Ising model on the sodalite net: how to share the energy among clusters

The infinite sodalite net has sites (2,1,0), (1,2,0), (2,0,1), (0,2,1), (1,0,2), (0,1,2), repeated with periods (2,2,2), (2,−2,2) and (−2,2,2), with metric R² = x² + y² + z². Each site has a spin σ = ±1, and H = Σ J σᵢσⱼ − Σ h σᵢ, counting each pair once, with couplings labelled by symmetry class.

class | R² | example | pairs per site
1 | 2 | (2,1,0) to (1,2,0) | 2
2 | 4 | (2,−1,0) to (2,1,0) | 1
3 | 6 | (1,2,0) to (2,0,1) | 4
4 | 8 | (2,1,0) to (0,1,2) | 2

Bound the ground-state energy per site, E₀, for (J₁, J₂, J₃, J₄, h) = (10, −4, 3, 2, 9), (6, −2, 2, −1, 3) and (20, 16, 4, 7, 20).

With spatial averages M = ⟨σ⟩ and C = ⟨σᵢσⱼ⟩, the energy per site is E = 2J₁C₁ + J₂C₂ + 4J₃C₃ + 2J₄C₄ − hM. If a cluster's energy ε averages to E over its symmetry images, then E₀ ≥ min ε. Equal shares divide each coefficient by the number of such terms in the cluster. Optimized shares, from a linear program, move weight between terms that are congruent under the lattice's symmetries. Consistent marginals also allow differences of congruent products that are not in H, which average to zero too. Every bound is checked exactly on all states. The clusters need not be nested, and a site's letter also stands for its value.

sites | cluster | terms in M, C₁, C₂, C₃, C₄ | states up to symmetry
4 | a (2,0,−1), b (1,2,0), c (2,0,1), d (0,2,1) | 4, 1, 1, 2, 1 | 16
8 | a (1,0,−2), b (2,0,−1), c (1,−2,0), d (2,−1,0), e (2,1,0), f (1,2,0), g (2,0,1), k (1,0,2) | 8, 8, 2, 8, 4 | 55
12 | a (1,0,−2), b (3,0,−2), c (2,0,−1), d (1,−2,0), e (3,−2,0), f (2,−1,0), g (2,1,0), k (1,2,0), l (3,2,0), m (2,0,1), o (1,0,2), p (3,0,2) | 12, 12, 6, 16, 8 | 378
13 | a (1,−2,0), b (3,−2,0), c (2,−1,0), d (2,1,0), e (1,2,0), f (3,2,0), g (2,0,1), k (0,−1,2), l (4,−1,2), m (1,0,2), o (3,0,2), p (0,1,2), r (4,1,2) | 13, 12, 6, 16, 8 | 1140

The 4-site cluster can be checked by hand. The table below lists its states up to symmetry, with their sums of the terms in M, C₁, C₂, C₃, C₄, and their energies.
For (10, −4, 3, 2, 9), equal shares for (M, C₁, C₂, C₃, C₄) are (−9/4, 20, −4, 6, 4), which gives ε₁ ≥ −73/2. Adding (9/4)d − (9/4)b, which averages to 0, gives ε₁′ ≥ −32.
For (6, −2, 2, −1, 3), equal shares are (−3/4, 12, −2, 4, −2), which gives ε₂ ≥ −51/2. Adding (3/4)d − (3/4)b, which averages to 0, gives ε₂′ ≥ −24.
For (20, 16, 4, 7, 20), equal shares are (−5, 40, 16, 8, 14), which gives ε₃ ≥ −70. Adding 7bc − 7ab, which averages to 0, gives ε₃′ ≥ −56.

abcd | sums of its terms | 4ε₁ | 2ε₁′ | 4ε₂ | 2ε₂′ | ε₃ | ε₃′
++++ | 4, 1, 1, 2, 1 | 92 | 46 | 52 | 26 | 66 | 66
+++− | 2, −1, 1, 2, −1 | −82 | −50 | −22 | −14 | −32 | −32
++−+ | 2, 1, −1, 0, −1 | 62 | 31 | 58 | 29 | 0 | −14
++−− | 0, −1, −1, 0, 1 | −48 | −33 | −48 | −27 | −42 | −56
+−++ | 2, −1, 1, −2, 1 | −146 | −64 | −102 | −48 | −36 | −36
+−+− | 0, 1, 1, −2, −1 | 0 | 0 | 16 | 8 | 26 | 26
+−−+ | 0, −1, −1, 0, −1 | −80 | −31 | −32 | −13 | −70 | −56
+−−− | −2, 1, −1, 0, 1 | 130 | 65 | 54 | 27 | 48 | 62
−+++ | 2, 1, −1, 0, 1 | 94 | 47 | 42 | 21 | 28 | 42
−++− | 0, −1, −1, 0, −1 | −80 | −49 | −32 | −19 | −70 | −56
−+−+ | 0, 1, 1, −2, −1 | 0 | 0 | 16 | 8 | 26 | 26
−+−− | −2, −1, 1, −2, 1 | −110 | −64 | −90 | −48 | −16 | −16
−−++ | 0, −1, −1, 0, 1 | −48 | −15 | −48 | −21 | −42 | −56
−−+− | −2, 1, −1, 0, −1 | 98 | 49 | 70 | 35 | 20 | 6
−−−+ | −2, −1, 1, 2, −1 | −46 | −14 | −10 | −2 | −12 | −12
−−−− | −4, 1, 1, 2, 1 | 164 | 82 | 76 | 38 | 106 | 106

For (10, −4, 3, 2, 9), take σ = −1 only at (1,2,0), (3,2,0), (2,0,1), (0,1,2), (0,3,2), (2,0,3), with periods (4,0,0), (0,4,0), (0,0,4) (12-site cell). Its moments (M, C₁, C₂, C₃, C₄) are (0, −1, 1, 1, −1), so E₀ ≤ −16. The table gives a lowest state of each cluster under equal shares, and its lower bounds. Gaps, in brackets, are relative to the ordering energy (a uniformly random configuration’s energy minus this one’s), 16. Consistent marginals gain nothing over optimized shares on these clusters.

sites | lowest state | equal | optimized
4 | +−++ | −73/2 (128%) | −32 (100%)
8 | ++−−−−++ | −20 (25%) | −16
12 | ++−++−−++−++ | −65/3 (35%) | −16
13 | ++−−+++−−++−− | −781/39 (25%) | −16

So E₀ = −16. On 4 sites equal shares pick +−++, which, averaged over the cluster's symmetries, gives ⟨b⟩ = −1 but ⟨d⟩ = 1, although these are congruent.

For (6, −2, 2, −1, 3), take σ = −1 only where x ≡ 1 mod 2 (6-site cell). Its moments are (1/3, −1/3, 1, −1/3, 1), so E₀ ≤ −35/3. Gaps, in brackets, are relative to the ordering energy, 35/3. Consistent marginals gain nothing over optimized shares on these clusters.

sites | lowest state | equal | optimized
4 | +−++ | −51/2 (119%) | −24 (106%)
8 | +−+−−+−+ | −12 (2.9%) | −35/3
12 | ++−++−−++−++ | −17 (46%) | −35/3
13 | ++−−+++−−++−− | −211/13 (39%) | −35/3

So E₀ = −35/3.

For (20, 16, 4, 7, 20), take σ = −1 only at (2,1,0), (1,2,0), (0,2,1), with periods (2,2,2), (2,−2,2), (−2,2,2) (6-site cell). Its moments are (0, 0, −1, 0, −1), so E₀ ≤ −30. Gaps, in brackets, are relative to the ordering energy, 30. Consistent marginals gain nothing over optimized shares on these clusters.

sites | lowest state | equal | optimized
4 | +−−+ | −70 (133%) | −56 (87%)
8 | +−+−+−+− | −36 (20%) | −30
12 | +−+−+−−−+++− | −98/3 (8.9%) | −30
13 | +−+−+−+−−−+++ | −410/13 (5.1%) | −30

So E₀ = −30. On 4 sites equal shares pick +−−+, which gives ⟨ab⟩ = −1 but ⟨bc⟩ = 1.

The linear programs for the two largest clusters took 0.1 s on 12 sites and 0.4 s on 13 sites.